Sums of squares for the gap of a 5-state chain with a matrix-product ground state

On an infinite chain with the states |0⟩, |1⟩, |2⟩, |3⟩, |4⟩, Ω has amplitudes ⋯A(s₁)A(s₂)⋯, where
A(0) = [[0,0,2], [0,0,−1], [−3,−1,0]]
A(1) = [[1,2,0], [3,1,0], [0,0,2]]
A(2) = [[1,3,0], [−1,2,0], [0,0,2]]
A(3) = [[2,0,0], [−2,1,0], [0,0,0]]
A(4) = [[0,0,3], [0,0,1], [1,1,0]]
In H = Σhᵢ, each h projects 2 adjacent sites on the kernel of their density matrix in Ω. Bound the bulk gap Δ.

All bounds are rounded outwards (lower ones down, upper ones up). The percentage width comes from the printed bounds, as does the percentage after “at least”, which is rounded down.

The entries of A(s₁)A(s₂) give the 2-site states that occur in Ω:
(1,1): −6|00⟩ + 2|04⟩ + 7|11⟩ − |12⟩ − 2|13⟩ + 10|21⟩ − 2|22⟩ − 4|23⟩ + 2|31⟩ + 2|32⟩ + 4|33⟩ − 9|40⟩ + 3|44⟩
(1,2): −2|00⟩ + 2|04⟩ + 4|11⟩ + 7|12⟩ + 2|13⟩ + 5|21⟩ + 9|22⟩ + 3|23⟩ + 4|31⟩ + 6|32⟩ − 3|40⟩ + 3|44⟩
(1,3): 4|01⟩ + 4|02⟩ + 5|14⟩ − |20⟩ + 6|24⟩ + 4|30⟩ + 6|34⟩ + 6|41⟩ + 6|42⟩
(2,1): 3|00⟩ − |04⟩ + 6|11⟩ + 2|12⟩ + 4|13⟩ + 5|21⟩ − 3|22⟩ − 6|23⟩ + |31⟩ − 3|32⟩ − 6|33⟩ − 3|40⟩ + |44⟩
(2,2): |00⟩ − |04⟩ + 7|11⟩ + 11|12⟩ + |13⟩ + |22⟩ + 2|23⟩ − 3|31⟩ − 4|32⟩ + |33⟩ − |40⟩ + |44⟩
(2,3): −2|01⟩ − 2|02⟩ + 5|10⟩ + 10|14⟩ − 4|20⟩ − |24⟩ − 5|30⟩ − 5|34⟩ + 2|41⟩ + 2|42⟩
(3,1): −6|01⟩ − 2|02⟩ − 4|03⟩ − 6|10⟩ + 2|14⟩ − 6|20⟩ + 2|24⟩ + 4|41⟩
(3,2): −7|01⟩ − 11|02⟩ − |03⟩ − 2|10⟩ + 2|14⟩ − 2|20⟩ + 2|24⟩ + 3|41⟩ + 5|42⟩ + |43⟩
(3,3): −5|00⟩ − 10|04⟩ + 4|11⟩ + 4|12⟩ + 4|21⟩ + 4|22⟩ + |40⟩ + 4|44⟩
They span 9 of 25 dimensions. Products of length 2 span all 3×3 matrices and 3 sites have exactly 9 zero-energy states. So on any longer stretch those differ only by their end indices, and Ω is the infinite chain's only one. The range of h, split into the parts P that it does not mix, is the orthogonal complement, spanned by these vectors:
P₁: 3|00⟩ − |04⟩ + |13⟩ + |21⟩ − |22⟩ + |31⟩ + |32⟩ + 3|33⟩ + |40⟩ + |44⟩; |00⟩ − 2|04⟩ − |13⟩ − |21⟩ + |22⟩ + |31⟩ − 3|40⟩ − 3|44⟩; |00⟩ − |11⟩ + 2|12⟩ − 4|13⟩ + |21⟩ − |22⟩ − |23⟩ + |31⟩ + |32⟩ − |33⟩ + |40⟩; 2|00⟩ + |11⟩ − |12⟩ − |13⟩ + 3|21⟩ − |22⟩ + 3|23⟩ + 2|40⟩; |04⟩ + 3|11⟩ − 2|12⟩ + 2|22⟩ − |23⟩ − 3|31⟩ + |32⟩ + 2|40⟩ − |44⟩; |04⟩ − |12⟩ + |13⟩ + 2|21⟩ + 2|22⟩ + 2|31⟩ − 4|32⟩ + 2|33⟩ + 2|40⟩ − |44⟩; 2|00⟩ − |04⟩ + |11⟩ − 2|13⟩ − |21⟩ − |22⟩ + |23⟩ + 5|31⟩ − |32⟩ + |33⟩ + |44⟩; 2|00⟩ + |04⟩ − 2|11⟩ − |12⟩ − |13⟩ + 3|21⟩ + 2|22⟩ + |23⟩ − 2|31⟩ − 3|32⟩ + 3|44⟩
P₂: |01⟩ − |02⟩ + |41⟩ − |42⟩ − 2|43⟩; |01⟩ − |02⟩ + |03⟩ + 2|41⟩ − 2|42⟩ + |43⟩; |02⟩ − |10⟩ − |14⟩ + |20⟩ − |30⟩ − 2|34⟩ + |41⟩ + 2|42⟩; |03⟩ − 2|20⟩ − 2|24⟩ + |30⟩ + |34⟩ − |41⟩ + |42⟩ − |43⟩; |01⟩ − |02⟩ + |14⟩ − |20⟩ + 3|30⟩ − |34⟩ − |41⟩ − |42⟩; 2|03⟩ − 2|10⟩ + |14⟩ + |20⟩ − 2|24⟩ − |30⟩ + |34⟩ + |41⟩ − |43⟩; 2|01⟩ − |02⟩ − 2|03⟩ − 2|20⟩ − |24⟩ + |34⟩ − 2|41⟩ + |42⟩; |01⟩ + |03⟩ − |10⟩ − |14⟩ − |20⟩ + 2|24⟩ − 3|30⟩ − |41⟩ + |42⟩

The transfer map E(X) = ΣA(s)XA(s)ᵀ is [[6,5,5,13,13], [−2,5,3,8,1], [−2,3,5,8,1], [14,−1,−1,6,2], [10,4,4,2,8]] on X₁₁,X₁₂,X₂₁,X₂₂,X₃₃ and [[4,10,−3,1], [4,6,4,2], [−3,1,4,10], [4,2,4,6]] on X₁₃,X₂₃,X₃₁,X₃₂. From (x − 2)(x − 4)(x − 7)(x² − 9x − 80)(x⁴ − 28x³ + 4x² + 1224x − 13532) = 0 its top eigenvalue is λ = 26.852, with left eigenvector L = [[1,0.3897,0], [0.3897,1.003,0], [0,0,0.8373]] and right R = [[1,0.2354,0], [0.2354,0.7166,0], [0,0,0.7064]]. The next in modulus is 14.512, so the correlation length is 1.63.

One site has density matrix [[0.17551,0,0,0,−0.00964], [0,0.34460,0.18076,−0.00141,0], [0,0.18076,0.24715,0.07262,0], [0,−0.00141,0.07262,0.07519,0], [−0.00964,0,0,0,0.15755]]. A single mode Σₓe^(ikx)(Oₓ − ⟨O⟩)Ω is orthogonal to Ω, so Δ is at most its energy f/S, where f and S are the Fourier sums over all x of ⟨O₀†HOₓ⟩ and of the connected Cₓ = ⟨O₀†Oₓ⟩. Cₓ and S come from unrounded values. The 9 best distinct bounds from the |s⟩⟨t|, with k the best multiple of π/2 or π/3 for each O:
O | ⟨O⟩ | C₀, C₁, C₂ | f | k | S | Δ ≤
|0⟩⟨1| | 0 | 0.345, 0.0265, 0.0154 | 0.262 − 0.0449 cos k | 0 | 0.445 | 0.488
|1⟩⟨0| | 0 | 0.176, 0.0265, 0.0154 | 0.1640 + 0.008514 cos k | 0 | 0.2754 | 0.627
|1⟩⟨3| | −0.00141 | 0.0752, 0.00234, −0.000757 | 0.0731 + 0.00979 cos k | π | 0.0707 | 0.896
|1⟩⟨4| | 0 | 0.158, 0.0376, 0.0179 | 0.1655 + 0.009840 cos k | 0 | 0.3160 | 0.555
|2⟩⟨1| | 0.181 | 0.312, 0.0220, 0.000222 | 0.2928 − 0.006274 cos k | 0 | 0.3522 | 0.814
|2⟩⟨2| | 0.247 | 0.186, −0.0190, 0.00529 | 0.1937 + 0.004456 cos k | π | 0.2404 | 0.788
|2⟩⟨4| | 0 | 0.158, 0.0187, 0.0153 | 0.143 − 0.00514 cos k | 0 | 0.256 | 0.539
|4⟩⟨1| | 0 | 0.345, 0.0376, 0.0179 | 0.3967 − 0.08391 cos k | 0 | 0.5030 | 0.622
|4⟩⟨2| | 0 | 0.247, 0.0187, 0.0153 | 0.2953 − 0.02653 cos k | 0 | 0.3456 | 0.778
Optimizing a plane wave of one tensor B that replaces the A's on 1, 2, 3 sites (36, 180, 900 parameters, 8 s) gives Δ ≤ 0.0831, 0.0653, 0.0643 at k = 0.

Lower bounds. Let εₘ be the least nonzero level of m consecutive terms with open ends. Terms more than 1 apart commute, so their products are ≥ 0, and ‖h‖ ≤ 1. Squaring the block and adding its translates, as Knabe did, then gives Δ ≥ (mεₘ − 1)/(m − 1), which no length below makes positive. More flexibly, a semidefinite program makes Σᵢⱼhᵢhⱼ/(m − |i − j|) − γΣhᵢ/m + Y⊗1 − 1⊗Y ≥ 0 on the block, where Y acts on the excited states of m − 1 terms, within each class of strings that they connect. Over all translates Y cancels and only distant products are missing, so H² ≥ γH and Δ ≥ γ.
m | largest matrix | εₘ ≥ | unknowns in Y | γ | seconds
2 | 63 | 0.0823 | 72 | fails (≈ −0.47) | 0.1
3 | 313 | 0.0862 | 3422 | 0.0360 | 19

What mattered at m = 3. Each version of that inequality is limited by a worst block state (uncertified), whose products at distance 0, 1, … add up to about the best γ, in units of its energy. With Y = 0 it has 6, 52, 42% of its energy on successive terms, whereas Y forces equal shares.
version | % of its energy in the leading parts of h | products by distance | γ
Y = 0 | P₁: 74, P₂: 26 | 1.000, −1.360, 0.048 | none
no products beyond distance 1 | P₂: 54, P₁: 46 | 1.000, −1.236 | none
full | P₂: 56, P₁: 44 | 1.0000, −1.0731, 0.1092 | 0.0360
The best trial state puts 41, 59% of its energy in P₁, P₂.

So 0.0360 ≤ Δ ≤ 0.0643, a width of 44% of the upper bound. The level ε₃ exceeds Δ by at least 34%. A ring of 6 sites has gap 0.0634 (uncertified).